The magnetization curve of the spin-½ Heisenberg chain of linked pentagons

Each cell n ∈ ℤ has spins aₙ, bₙ, cₙ, dₙ and fₙ of length ½ (ħ = 1), and

H = H₀ − h Sᶻ_total, with H₀ = Σₙ [aₙ·bₙ + bₙ·dₙ + dₙ·fₙ + aₙ·cₙ + cₙ·fₙ + 0.5 fₙ·aₙ₊₁].

Bound M, the ground state's Sᶻ per cell, for h ≥ 0.

Bounds on energies, M and h are rounded outwards (lower ones down, upper ones up). Widths come from the printed bounds.

Let e(h) be the ground-state energy per cell. At h = 1, the translates of

K = a₂·b₂ + b₂·d₂ + d₂·f₂ + a₂·c₂ + c₂·f₂ + 0.25 f₁·a₂ + 0.25 f₂·a₃ − aᶻ₂ − bᶻ₂ − cᶻ₂ − dᶻ₂ − fᶻ₂

add up to H. The lowest sectors of K begin at −2.469 for total Sᶻ = −½ (35 states), −2.471 for ½ (35), −2.458 for 3/2 (21) and −2.013 for 5/2 (7). So e(1) ≥ −2.471.

Below, L ≤ e comes in the same way from clusters of up to ten spins, with the best added operator that cancels between translates. These are separate certificates, which are not printed, and L(1) = −2.437 improves on the bound from K. A matrix-product state with ⟨H₀⟩ ≤ ε and magnetization m (both rounded safely) gives e ≤ U = ε − hm, rounded up. Reversing all spins shows that M ≥ 0 for h > 0. A ground state at h is a trial state at h′, so (h′ − h)M ≤ U(h) − L(h′), and the best h′ on each side gives the last column. A cluster certificate proves M = 2.5 for h > 2.108.

h | ε | m | U | L | proved M
0 | −2.0116 | 0 | −2.0116 | −2.048 | within ±0.25
0.2 | −1.988 | 0.2066 | −2.0293 | −2.06 | 0 to 0.51
0.4 | −1.919 | 0.5 | −2.119 | −2.137 | 0.29 to 0.53
0.6 | −1.919 | 0.5 | −2.219 | −2.236 | 0.41 to 0.55
0.8 | −1.919 | 0.5 | −2.319 | −2.336 | 0.45 to 0.59
1 | −1.919 | 0.5 | −2.419 | −2.437 | 0.47 to 0.73
1.2 | −1.4584 | 0.9083 | −2.5483 | −2.565 | 0.55 to 1.10
1.4 | −1.1574 | 1.1392 | −2.7522 | −2.767 | 0.93 to 1.40
1.6 | −0.6144 | 1.5 | −3.0144 | −3.032 | 1.23 to 1.58
1.8 | −0.4976 | 1.565 | −3.3146 | −3.33 | 1.41 to 1.83
2 | 0.228 | 1.947 | −3.666 | −3.679 | 1.68 to 2.30
2.2 | 1.375 | 2.5 | −4.125 | −4.125 | 2.5

The trial energy −1.919 − 0.5h exceeds L(0.2) by at most 0.041 and L(1) by at most 0.018, so 0.5 − 0.041/(h − 0.2) ≤ M ≤ 0.5 + 0.018/(1 − h) in between. For 0.55 ≤ h ≤ 0.85, this keeps M within 0.38 to 0.62, where 1/2 is 1/5 of saturation. The trial state at h = 0.4 has, averaged over n, ⟨aᶻₙ⟩ = 0.076, ⟨bᶻₙ⟩ = 0.118, ⟨cᶻₙ⟩ = 0.113, ⟨dᶻₙ⟩ = 0.117, ⟨fᶻₙ⟩ = 0.076, ⟨aₙ·bₙ⟩ = −0.363, ⟨bₙ·dₙ⟩ = −0.370, ⟨dₙ·fₙ⟩ = −0.364, ⟨aₙ·cₙ⟩ = −0.369, ⟨cₙ·fₙ⟩ = −0.368 and ⟨fₙ·aₙ₊₁⟩ = −0.169.

At h = 0.8, the rows 0.4 and 1 give (−2.137 + 2.319)/0.4 ≤ M ≤ (−2.319 + 2.437)/0.2. That interval depends on the cluster (a run of sites in the order a₁, b₁, c₁, d₁, f₁, a₂, …) as follows.

best of up to three clusters of each length, by the sum of both L | L(0.4) | L(1) | M(0.8) | width, as a part of saturation | time
a₁…a₂ | −2.215 | −2.537 | 0.26 to 1.09 | 33% | 0.09 s
a₁…b₂ | −2.212 | −2.503 | 0.26 to 0.92 | 26% | 0.2 s
a₁…c₂ | −2.159 | −2.453 | 0.40 to 0.67 | 11% | 0.3 s
c₁…a₃ | −2.141 | −2.439 | 0.44 to 0.60 | 6.4% | 1 s
first table (up to 10 spins) | −2.137 | −2.437 | 0.45 to 0.59 | 5.6% | 8 s

The rounded table can't prove an exactly flat plateau, but it limits how wide one can be. A state of magnetization M has ⟨H₀⟩ ≥ L + hM for every row of the first table. To be a ground state it must lie at or below every trial energy, which is possible only between the fields listed here for chosen values of M.

M | ⟨H₀⟩ ≥ | lowest h | highest h
1/2 | −1.936 | (−1.936 + 1.988)/(0.5 − 0.2066) ≥ 0.17 | (−1.4584 + 1.936)/(0.9083 − 0.5) ≤ 1.17
3/2 | −0.63 | (−0.63 + 1.1574)/(1.5 − 1.1392) ≥ 1.46 | (0.228 + 0.63)/(1.947 − 1.5) ≤ 1.92